CH₃ torsion in methyl benzoate: the A–E splitting

The CH₃ group of methyl benzoate (SMILES COC(=O)c1ccccc1), with the dihedrals O(terminal)–C–C–C near 0° and O–C–O–C near 0°, turns about its C–O bond. In cm⁻¹, on 2π-periodic functions,

H = −5.31 d²/dφ² + V, V = 442(1 − cos 3φ)/2 + 18(1 − cos 6φ)/2.

V was fitted to MP2/def2-TZVP energies along a relaxed scan, and F = 5.31 comes from the reduced moment of inertia; the rounded numbers define H.

H mixes the waves exp(imφ) only within a class of m modulo 3. Let E_A and E_E be the lowest levels for m ≡ 0 and m ≡ 1, and bound δ = E_E − E_A. All claims are about this model, not about experiment.

Bounds, including derived ones, are rounded outwards (lower ones down, upper ones up). Widths, ratios and the difference of two Ritz values come from the printed numbers.

With c = cos 3φ, V = 239 − 221c − 18c² ≥ 0. The positive function exp(bc) has local energy Hψ/ψ = V + 47.79(bc − b²(1 − c²)). At b = 1.5 that is 131.4725 − 149.315c + 89.5275c², least at c = 0.834, so by Barta's inequality both levels are at least 69.21.

In plane waves the diagonal is 5.31m² + 230, and m is coupled to m ± 3 by −110.5 and to m ± 6 by −4.5. For E_E keep the 5 waves m = −5, −2, 1, 4, 7, whose diagonal entries are 362.75, 251.24, 235.31, 314.96, 490.19. The lowest eigenvector of this block is about (0.236, 0.584, 0.674, 0.372, 0.107), and gives E_E ≤ 76.23.

Since V ≥ 0 and E_E ≤ 76.3, on the omitted waves H − E_E is at least the diagonal matrix 5.31m² − 76.3, which is 263.54 at m = −8, 454.7 at m = 10, 566.21 at m = −11 and 821.09 at m = 13, and larger beyond. Eliminating them (a Schur complement) therefore takes at most Σₘ H_am H_mb/(5.31m² − 76.3) from the block, as a matrix in a and b. The corners lose 110.5²/263.54 + 4.5²/566.21 = 46.367 at m = −5 and 110.5²/454.7 + 4.5²/821.09 = 26.878 at m = 7; the off-diagonal entries beside them lose 1.89 and 1.09, and the diagonal loses 0.0768 at m = −2 and 0.0445 at m = 4. With 72.10 subtracted from its diagonal, the lowered block has the positive pivots 244.3, 127.4, 63.63, 36.69, 0.43. So E_E ≥ 72.10.

Keeping more waves of least |m| in each class gives:

waves | E_A | E_E | δ | width/final δ | time
1 | ≤ 230.0 | ≤ 235.4 | no bound | – | 2 ms
3 | [20, 94] | [−137, 97] | [−231, 77] | 62000 | 7 ms
5 | [73.03, 75.57] | [72.10, 76.23] | [−3.5, 3.2] | 1400 | 20 ms
7 | [74.028, 74.098] | [74.01, 74.15] | [−0.09, 0.13] | 44 | 30 ms
9 | [74.0448, 74.0460] | [74.0495, 74.0520] | [0.0035, 0.0072] | 0.75 | 50 ms
11 | [74.0450602, 74.0450696] | [74.050003, 74.050028] | [0.004933, 0.004968] | 0.0071 | 60 ms
13 | [74.045061363, 74.045061417] | [74.05000652, 74.05000669] | [0.00494510, 0.00494533] | 4.7×10⁻⁵ | 90 ms

With 1 wave the omitted floor, 47.79 at |m| = 3, is not above the rounded upper bound 230, so E_A has no Schur bound. Barta's bound misses E_A by 4.8, or 970 times δ, and the Schur bound overtakes it with 5 waves. The two levels' brackets separate with 9 waves. The difference of two Ritz values is no bound: with 7 waves it is 0.052. For methyl benzoate the splitting is 148.25 to 148.26 MHz, 0.000931 of the free rotor's value 5.31 cm⁻¹.

Changing one thing at a time:

change | waves | E_A | δ | lower end/0.00494510
CD₃ (F = 2.71) | 17 | [53.792, 53.793] | [2.934×10⁻⁵, 2.935×10⁻⁵] | 0.00593
CT₃ (F = 1.85) | 21 | [44.762, 44.763] | [6.849×10⁻⁷, 6.850×10⁻⁷] | 0.000139
cos 6φ term dropped | 13 | [69.536, 69.537] | [0.00584403, 0.00584406] | 1.18
coefficient 442 lowered to 380 | 13 | [68.986, 68.987] | [0.01059, 0.01060] | 2.14
coefficient 442 raised to 510 | 15 | [79.219, 79.220] | [0.002254, 0.002255] | 0.456

Without the term in cos 6φ H is Mathieu's operator with q = 442/47.79 ≈ 9.24880. The deep-well formula 286.74·√(2/π)·q^(3/4)·exp(−4√q) gives 0.006323, which is 1.08 times the certified 0.00584403.

Gaps and ratios use the printed bounds unless stated. Intermediate decimals and uncertified values are each rounded from full precision. The final splitting is the row with 13 waves.